Three-index conditions on a few orbitals: carbonyl sulfide (OCS) with C–S at 2.7 Å, (12e, 10o)

The model geometry is linear, with these bond lengths in Å: C–O 1.16; C–S 1.56. From there C–S is set to 2.7 Å, the pieces moving rigidly. H is the Coulomb Hamiltonian of 12 electrons in the 10 natural orbitals of a ¹A₁ CASSCF/cc-pVDZ solution, with 9 inner orbitals (7 a₁, 1 b₁, 1 b₂) kept full. This finite model is defined by its integrals in double precision, and its lower bounds say nothing about the continuum.

Orbitals (C2v labels; main atomic weights; outer means beyond the valence shells):
1 (b₁), 2 (b₂): S 3pπ
3 (a₁): σ(C–O); C 2s 53%, O 2p 44%
4 (a₁): σ(C–O, C–S); C 2p 49%, O 2p 23%
5 (b₁), 6 (b₂): π(C–O); O 2p 72%, C 2p 27%
7 (b₁), 8 (b₂): π*(C–O); C 2p 68%, O 2p 26%
9 (a₁): σ*(C–O); C 2p 37%, O 2p 18%, C 2s 17%, non-valence 12%
10 (a₁): partly outer σ

The determinant Φ with occupations |2222220000⟩ lies at −510.1658 hartree. E is H's lowest singlet eigenvalue, in millihartree (mEh) from there, and −E will be called the correlation energy. On which orbitals must T1 and T2′ be imposed to mend the DQG lower bound?

Energy bounds are rounded outwards (lower ones down, upper ones up). The gaps and percentages that follow come from the printed numbers.

⟨H⟩ is linear in the one- and two-electron density matrices (the moments), so its minimum under conditions that every state obeys is a lower bound, here certified in interval arithmetic. The minimizing moments are called the optimum. With annihilators a, occupations n = a†a and their total N, ⟨B†B⟩ ≥ 0 for any linear combination B of monomials aa (D), a†a† (Q) or a†a (G). For aaa (T1) or a†aa (T2), the three-electron terms cancel in ⟨B†B + BB†⟩ ≥ 0. T2′ is ⟨B†B + CC†⟩ ≥ 0, where C is of type a†aa and B adds single annihilators to it. The moments are spin-invariant, and obey the sum rules ⟨X(N − 12)⟩ = ⟨XS_z⟩ = 0 for X = 1 or a†a.

Full CI (3,588 ¹A₁ functions) gives a state Ψ with the leading weights |2222220000⟩ 0.930, |2222111100⟩ 0.016, |2222022000⟩ 0.011, |2222200200⟩ 0.011, |2221121010⟩ 0.0041, |2221210110⟩ 0.0041 and occupations 2.000, 2.000, 1.981, 1.976, 1.949, 1.949, 0.054, 0.054, 0.022, 0.014. Ψ proves E ≤ −152.988 and is numerically exact, so a lower bound's gap to that is its own slack. DQG gives E ≥ −167.75 in 0.8 s, a gap of 14.762 mEh, or 9.6% of the correlation energy.

Restricted to k orbitals, T1 and T2′ are matrices with one row for each operator, or k(2k² − k + 1) spin-adapted rows. The DQG optimum, with (uncertified) occupations 1.998, 1.998, 1.975, 1.971, 1.941, 1.941, 0.064, 0.064, 0.024, 0.025, violates them by over 10⁻⁵ on 4 of the 45 pairs, 35 of the 120 triples and 121 of the 210 quadruples of orbitals. An eigenvalue is the least value of a condition's mean square over B with coefficients of norm 1. Each line below adds the conditions on one of the most violated sets to DQG, or on all sets of a size at once, as separate matrices.
orbitals | rows | lowest eigenvalue | E ≥ | DQG gap closed
{9,10} | 14 | −0.0023 | −167.71 | 0.3%
{3,4} | 14 | −0.00038 | −167.73 | 0.1%
{3,4,10} | 48 | −0.0038 | −167.29 | 3.1%
{3,9,10} | 48 | −0.0032 | −167.59 | 1.1%
{4,9,10} | 48 | −0.0028 | −167.52 | 1.6%
{3,4,9,10} | 116 | −0.0079 | −165.00 | 19%
{3,4,7,10} | 116 | −0.0044 | −167.16 | 4.0%
{3,4,8,10} | 116 | −0.0044 | −167.16 | 4.0%
{3,4,5,10} | 116 | −0.0044 | −167.15 | 4.1%
all pairs | 630 | – | −167.67 | 0.5%
all triples | 5760 | – | −166.51 | 8.4%

Now grow the best of those quadruples, 3 [σ(C–O)], 4 [σ(C–O, C–S)], 9 [σ*(C–O)] and 10 [partly outer σ], by adding each time the orbital that exposes the lowest eigenvalue. The DQG optimum violates T1 on the set. Take B₁ = a₁₀↓a₉↑a₃↑ and B₂ = a₁₀↓a₉↑a₄↑ (braces are anticommutators).
rounded mean of | Ψ | DQG
{B₁†, B₁} = n₃↑n₉↑n₁₀↓ + (1−n₃↑)(1−n₉↑)(1−n₁₀↓) = 1 − n₃↑ − n₉↑ − n₁₀↓ + n₃↑n₉↑ + n₃↑n₁₀↓ + n₉↑n₁₀↓ | 0.0045 | 0.0048
{B₂†, B₂} = n₄↑n₉↑n₁₀↓ + (1−n₄↑)(1−n₉↑)(1−n₁₀↓) | 0.0019 | −0.0001
{B₁†, B₂} = [n₉↑n₁₀↓ − (1−n₉↑)(1−n₁₀↓)]a†₃↑a₄↑ = −(1 − n₉↑ − n₁₀↓)a†₃↑a₄↑ | 0.0020 | 0.0020
The last column's −0.0001 for B₂ is already impossible, and the cross term makes it worse. For B = B₁ − 2B₂, ⟨B†B + BB†⟩ = 0.0048 − 4×0.0001 − 4×0.0020 = −0.0036, against 0.0041 in Ψ.
The DQG optimum violates T2′ on the set. Take B₁ = a†₃↓a₉↑a₄↑ and B₂ = a†₄↓a₉↑a₄↑.
rounded mean of | Ψ | DQG
{B₁†, B₁} = (1−n₃↓)n₄↑n₉↑ + n₃↓(1−n₄↑)(1−n₉↑) = n₃↓ − n₃↓n₄↑ − n₃↓n₉↑ + n₄↑n₉↑ | 0.0050 | 0.0031
{B₂†, B₂} = n₄↑(1−n₄↓)n₉↑ + (1−n₄↑)n₄↓(1−n₉↑) | 0.0025 | 0.0003
{B₁†, B₂} = −[n₄↑n₉↑ − (1−n₄↑)(1−n₉↑)]a†₄↓a₃↓ = (1 − n₄↑ − n₉↑)a†₄↓a₃↓ | −0.0030 | −0.0028
In the last column the cross term's size exceeds the Cauchy–Schwarz limit √(0.0031×0.0003) = 0.0010. For B = B₁ + B₂, ⟨B†B + BB†⟩ = 0.0031 + 0.0003 − 2×0.0028 = −0.0022, against 0.0015 in Ψ. With 116 rows on {3,4,9,10} (0.7 s), E ≥ −165.00: 19% of the DQG gap is closed.

Adding orbital 1, 2, 5, 6, 7 or 8 would expose an eigenvalue of −0.00083, −0.00083, −0.0032, −0.0032, −0.0032 or −0.0032, so 7 [π*(C–O)] is next. The previous optimum violates T1 on the enlarged set. Take B₁ = a₁₀↑a₇↑a₄↓ and B₂ = a₁₀↑a₇↑a₃↓.
rounded mean of | Ψ | optimum
{B₁†, B₁} = n₄↓n₇↑n₁₀↑ + (1−n₄↓)(1−n₇↑)(1−n₁₀↑) = 1 − n₄↓ − n₇↑ − n₁₀↑ + n₄↓n₇↑ + n₄↓n₁₀↑ + n₇↑n₁₀↑ | 0.0060 | 0.0057
{B₂†, B₂} = n₃↓n₇↑n₁₀↑ + (1−n₃↓)(1−n₇↑)(1−n₁₀↑) | 0.0051 | 0.0035
{B₁†, B₂} = [n₇↑n₁₀↑ − (1−n₇↑)(1−n₁₀↑)]a†₄↓a₃↓ = −(1 − n₇↑ − n₁₀↑)a†₄↓a₃↓ | −0.0022 | −0.0056
In the last column the cross term's size exceeds the Cauchy–Schwarz limit √(0.0057×0.0035) = 0.0045. For B = B₁ + B₂, ⟨B†B + BB†⟩ = 0.0057 + 0.0035 − 2×0.0056 = −0.0020, against 0.0067 in Ψ.
The previous optimum violates T2′ on the enlarged set. Take B₁ = a†₇↓a₉↑a₃↑, B₂ = a†₇↓a₉↑a₄↑ and B₃ = a†₇↓a₁₀↑a₄↑.
rounded mean of | Ψ | optimum
{B₁†, B₁} = n₃↑(1−n₇↓)n₉↑ + (1−n₃↑)n₇↓(1−n₉↑) = n₇↓ − n₃↑n₇↓ + n₃↑n₉↑ − n₇↓n₉↑ | 0.00728 | 0.01133
{B₂†, B₂} = n₄↑(1−n₇↓)n₉↑ + (1−n₄↑)n₇↓(1−n₉↑) | 0.00375 | 0.00586
{B₃†, B₃} = n₄↑(1−n₇↓)n₁₀↑ + (1−n₄↑)n₇↓(1−n₁₀↑) | 0.00475 | 0.00478
{B₁†, B₂} = [(1−n₇↓)n₉↑ − n₇↓(1−n₉↑)]a†₃↑a₄↑ = −(n₇↓ − n₉↑)a†₃↑a₄↑ | 0.00413 | 0.00787
{B₁†, B₃} = [(1−n₇↓) + n₇↓]a†₃↑a†₉↑a₁₀↑a₄↑ = a†₃↑a†₉↑a₁₀↑a₄↑ | 0.00329 | 0.00337
{B₂†, B₃} = [n₄↑(1−n₇↓) − (1−n₄↑)n₇↓]a†₉↑a₁₀↑ = (n₄↑ − n₇↓)a†₉↑a₁₀↑ | 0.00159 | 0.00077
For B = 4B₁ − 5B₂ − 2B₃, the last column gives ⟨B†B + BB†⟩ = 16×0.01133 + 25×0.00586 + 4×0.00478 − 40×0.00787 − 16×0.00337 + 20×0.00077 = −0.00642, against 0.04319 in Ψ. With 230 rows on {3,4,7,9,10} (0.8 s), E ≥ −164.77: 20% of the DQG gap is closed.

Adding orbital 1, 2, 5, 6 or 8 would expose an eigenvalue of −0.0012, −0.0010, −0.0066, −0.0055 or −0.0040, so 5 [π(C–O)] is next. The previous optimum violates T1 on the enlarged set. Take B₁ = a₇↑a₃↓a₃↑ and B₂ = a₇↑a₅↓a₅↑.
rounded mean of | Ψ | optimum
{B₁†, B₁} = n₃↑n₃↓n₇↑ + (1−n₃↑)(1−n₃↓)(1−n₇↑) = 1 − n₃↑ − n₃↓ − n₇↑ + n₃↑n₃↓ + n₃↑n₇↑ + n₃↓n₇↑ | 0.0256 | 0.0259
{B₂†, B₂} = n₅↑n₅↓n₇↑ + (1−n₅↑)(1−n₅↓)(1−n₇↑) | 0.0024 | 0.0005
{B₁†, B₂} = [n₇↑ + (1−n₇↑)]a†₃↑a†₃↓a₅↓a₅↑ = a†₃↑a†₃↓a₅↓a₅↑ | 0.0040 | 0.0056
In the last column the cross term's size exceeds the Cauchy–Schwarz limit √(0.0259×0.0005) = 0.0036. For B = B₁ − 4B₂, ⟨B†B + BB†⟩ = 0.0259 + 16×0.0005 − 8×0.0056 = −0.0109, against 0.0320 in Ψ.
The previous optimum violates T2′ on the enlarged set. Take B₁ = a†₇↓a₅↑a₃↑, B₂ = a†₇↓a₅↑a₄↑ and B₃ = a†₃↓a₇↑a₅↑.
rounded mean of | Ψ | optimum
{B₁†, B₁} = n₃↑n₅↑(1−n₇↓) + (1−n₃↑)(1−n₅↑)n₇↓ = n₇↓ + n₃↑n₅↑ − n₃↑n₇↓ − n₅↑n₇↓ | 0.9551 | 0.9551
{B₂†, B₂} = n₄↑n₅↑(1−n₇↓) + (1−n₄↑)(1−n₅↑)n₇↓ | 0.9528 | 0.9531
{B₃†, B₃} = (1−n₃↓)n₅↑n₇↑ + n₃↓(1−n₅↑)(1−n₇↑) | 0.0022 | 0.0023
{B₁†, B₂} = [n₅↑(1−n₇↓) − (1−n₅↑)n₇↓]a†₃↑a₄↑ = (n₅↑ − n₇↓)a†₃↑a₄↑ | −0.0007 | 0.0030
{B₁†, B₃} = [n₅↑ + (1−n₅↑)]a†₃↑a†₃↓a₇↓a₇↑ = a†₃↑a†₃↓a₇↓a₇↑ | −0.0301 | −0.0450
{B₂†, B₃} = −[n₅↑ + (1−n₅↑)]a†₃↓a†₄↑a₇↓a₇↑ = −a†₃↓a†₄↑a₇↓a₇↑ | −0.0156 | −0.0229
For B = 2B₁ + B₂ + 35B₃, the last column gives ⟨B†B + BB†⟩ = 4×0.9551 + 0.9531 + 1225×0.0023 + 4×0.0030 − 140×0.0450 − 70×0.0229 = −0.3000, against 2.1594 in Ψ. With 402 rows on {3,4,5,7,9,10} (1.3 s), E ≥ −162.64: 35% of the DQG gap is closed.

Adding orbital 1, 2, 6 or 8 would expose an eigenvalue of −0.0023, −0.0014, −0.0067 or −0.0032, so 6 [π(C–O)] is next. With 644 rows on {3,4,5,6,7,9,10} (1.7 s), E ≥ −161.30: 44% of the DQG gap is closed.

Adding orbital 1, 2 or 8 would expose an eigenvalue of −0.0018, −0.0013 or −0.0082, so 8 [π*(C–O)] is next. With 968 rows on {3,4,5,6,7,8,9,10} (3.0 s), E ≥ −155.66: 82% of the DQG gap is closed.

Adding orbital 1 or 2 would expose an eigenvalue of −0.0018 or −0.0018, so 1 [S 3pπ] is next. With 1,386 rows on {1,3,4,5,6,7,8,9,10} (7.3 s), E ≥ −154.637: 89% of the DQG gap is closed.

Orbital 2 [S 3pπ] comes last. With 1,910 rows on {1,2,3,4,5,6,7,8,9,10} (11 s), E ≥ −153.844: 94% of the DQG gap is closed, and 0.856 mEh (0.56% of the correlation energy) is left.

Leaving one orbital out loses part of the full gain, from DQG to T1 and T2′ on all orbitals:
orbital | occupation in Ψ | E ≥ | share of the full gain lost
1 [S 3pπ] | 2.000 | −154.637 | 5.7%
2 [S 3pπ] | 2.000 | −154.637 | 5.7%
3 [σ(C–O)] | 1.981 | −164.12 | 74%
4 [σ(C–O, C–S)] | 1.976 | −163.32 | 68%
5 [π(C–O)] | 1.949 | −159.73 | 42%
6 [π(C–O)] | 1.949 | −159.73 | 42%
7 [π*(C–O)] | 0.054 | −160.21 | 46%
8 [π*(C–O)] | 0.054 | −160.21 | 46%
9 [σ*(C–O)] | 0.022 | −161.74 | 57%
10 [partly outer σ] | 0.014 | −161.05 | 52%

So 8 of the 10 orbitals, with 51% of the rows, bring 87% of what all 10 gain.